Six strictly correlated electrons in a Gaussian cloud with an exponential core

In continuous three-dimensional space, six electrons have a density ρ that is the sum of a part ∝ exp(−2r), holding 1, and a part ∝ exp(−r²/4), holding 5. Pairs at distance d repel with w = exp(−d/2)/d. V is the least mean repulsion of any plan, a joint distribution of the 6 positions with density ρ.

Bounds on V are rounded outwards (lower ones down, upper ones up), and percentages come from the printed numbers unless stated otherwise.

A first bound uses only ∫r²ρ = 1·3 + 5·6 = 33. As Σ_{i<j} d² = 6Σ|r_i|² − |Σr_i|², the mean d² of the 15 pairs is at most (2/5)·33 = 13.2, and since w is falling and convex in d², V is at least 15 times w at that d²: V ≥ 0.67.

Upper bounds. The mean number N(r) within r is 1, 2, … at r = 1.15, 1.62, 2.04, 2.49, 3.09. Cut ρ into 2400 thin shells of equal weight, deal them into 400 equally likely configurations, optimize each one's angles and rotate it at random. Placing electrons at N(r) = t, 1 + t, 2 + t, … for 0 < t < 1 gives V ≤ 1.13163, the zigzag t, 2 − t, 2 + t, 4 − t, 4 + t, … gives 1.10436, and annealing the deal gives 1.09978 (9 s).

Lower bounds. Suppose w ≥ g = u(r) + u(r′) + Σ_{l≤L} K_l(r, r′) P_l(cos θ) at all radii and mutual angles θ, where each kernel K_l is positive semidefinite. Summed over all pairs and self-pairs, its term is a sum of squared multipole moments, which average at least those of ρ (zero for l > 0). So V ≥ 5∫ρu + ½∬ρρK₀ − ½Σ∫ρK_l(r, r). A semidefinite program finds g in 18 radial splines, and interval arithmetic checks it everywhere, lowering it slightly where needed. Gaps to the best plan are relative to its repulsion:
L | unknowns | V ≥ | gap | time | g at r = r′ = 2
0 | 171 | 0.64631 | 41% | 5 s | 0.0338
1 | 342 | 1.06381 | 3.3% | 8 s | 0.0828 + 0.0710 cos θ
2 | 513 | 1.09722 | 0.23% | 8 s | 0.1000 + 0.0952 cos θ + 0.0288 P₂
3 | 684 | no gain | 0.23% | 13 s | 0.1000 + 0.0952 cos θ + 0.0288 P₂
4 | 855 | no gain | 0.23% | 14 s | 0.1000 + 0.0952 cos θ + 0.0288 P₂
Terms of g under 0.00005 in size are left out.

So 1.09722 ≤ V ≤ 1.09978. What follows is uncertified. In the best plan, multipole fluctuations account for 7% of the unrounded gap (l = 1) and 20% (l = 2). The rest is any other l, w − g on the plan's pairs, and discretization.

The bound's derivative approximates the Kantorovich potential v = δV/δρ; a trap −v would balance the repulsion. The last three columns are averages over the best plan, for an electron at r and for the count within r:
r | N(r) | ρ | v − v(4.1) | outward force | distance to nearest neighbour | count's variance
0.58 | 0.20 | 0.20 | 0.759 | 0.23 | 2.1 | 0.16
0.92 | 0.60 | 0.14 | 0.671 | 0.29 | 2.1 | 0.24
1.2 | 1.09 | 0.11 | 0.588 | 0.31 | 2.1 | 0.08
1.5 | 1.72 | 0.080 | 0.495 | 0.31 | 2.1 | 0.22
1.7 | 2.19 | 0.065 | 0.434 | 0.30 | 2.2 | 0.28
1.9 | 2.66 | 0.053 | 0.376 | 0.28 | 2.3 | 0.33
2.2 | 3.37 | 0.037 | 0.297 | 0.25 | 2.5 | 0.56
2.4 | 3.80 | 0.029 | 0.249 | 0.23 | 2.4 | 0.29
2.7 | 4.39 | 0.020 | 0.186 | 0.19 | 2.7 | 0.51
3 | 4.88 | 0.013 | 0.133 | 0.16 | 2.9 | 0.50
3.5 | 5.44 | 0.0055 | 0.0615 | 0.12 | 3.2 | 0.25
4.1 | 5.80 | 0.0018 | 0 | 0.084 | 3.8 | 0.16

How closely the rounded series for g follow w at r = r′ = 2:
θ | w | L = 1 | L = 2
15° | 1.4753 | 0.1514 | 0.2179
30° | 0.5756 | 0.1443 | 0.2004
45° | 0.3039 | 0.1330 | 0.1745
60° | 0.1839 | 0.1183 | 0.1440
75° | 0.1215 | 0.1012 | 0.1131
90° | 0.0860 | 0.0828 | 0.0856
105° | 0.0645 | 0.0644 | 0.0639
120° | 0.0511 | 0.0473 | 0.0488
150° | 0.0375 | 0.0213 | 0.0356
180° | 0.0338 | 0.0118 | 0.0336

Each program's dual is a relaxed pair distribution. In any plan 6 + 2⟨Σ_{i<j} P_l(cos θ)⟩ is a mean square, but these distributions need to keep it nonnegative only for l ≤ L:
l | L = 1 | L = 2 | plan
1 | 0.4 | 0.5 | 0.5
2 | −6 | 0.4 | 0.3
3 | 12 | 4 | 2.3
4 | 12 | 15 | 15
5 | −0.4 | 1.1 | 2.6
6 | 4 | 7 | 6

Some of the plan's configurations, as radii and angles from the outermost, with their repulsion before rounding:
2.6 at 0°, 2.6 at 89°, 2.4 at 89°, 2.4 at 165°, 1.6 at 97°, 0.44 at 76°: repulsion 1.12
3.2 at 0°, 3.0 at 91°, 2.1 at 88°, 2.0 at 169°, 1.5 at 90°, 0.69 at 63°: repulsion 1.11
3.4 at 0°, 3.3 at 94°, 1.9 at 86°, 1.9 at 172°, 1.4 at 85°, 0.85 at 66°: repulsion 1.10
3.7 at 0°, 3.4 at 96°, 1.9 at 85°, 1.8 at 175°, 1.3 at 80°, 0.98 at 67°: repulsion 1.09
4.1 at 0°, 2.9 at 93°, 2.2 at 87°, 1.7 at 179°, 1.2 at 71°, 1.1 at 69°: repulsion 1.09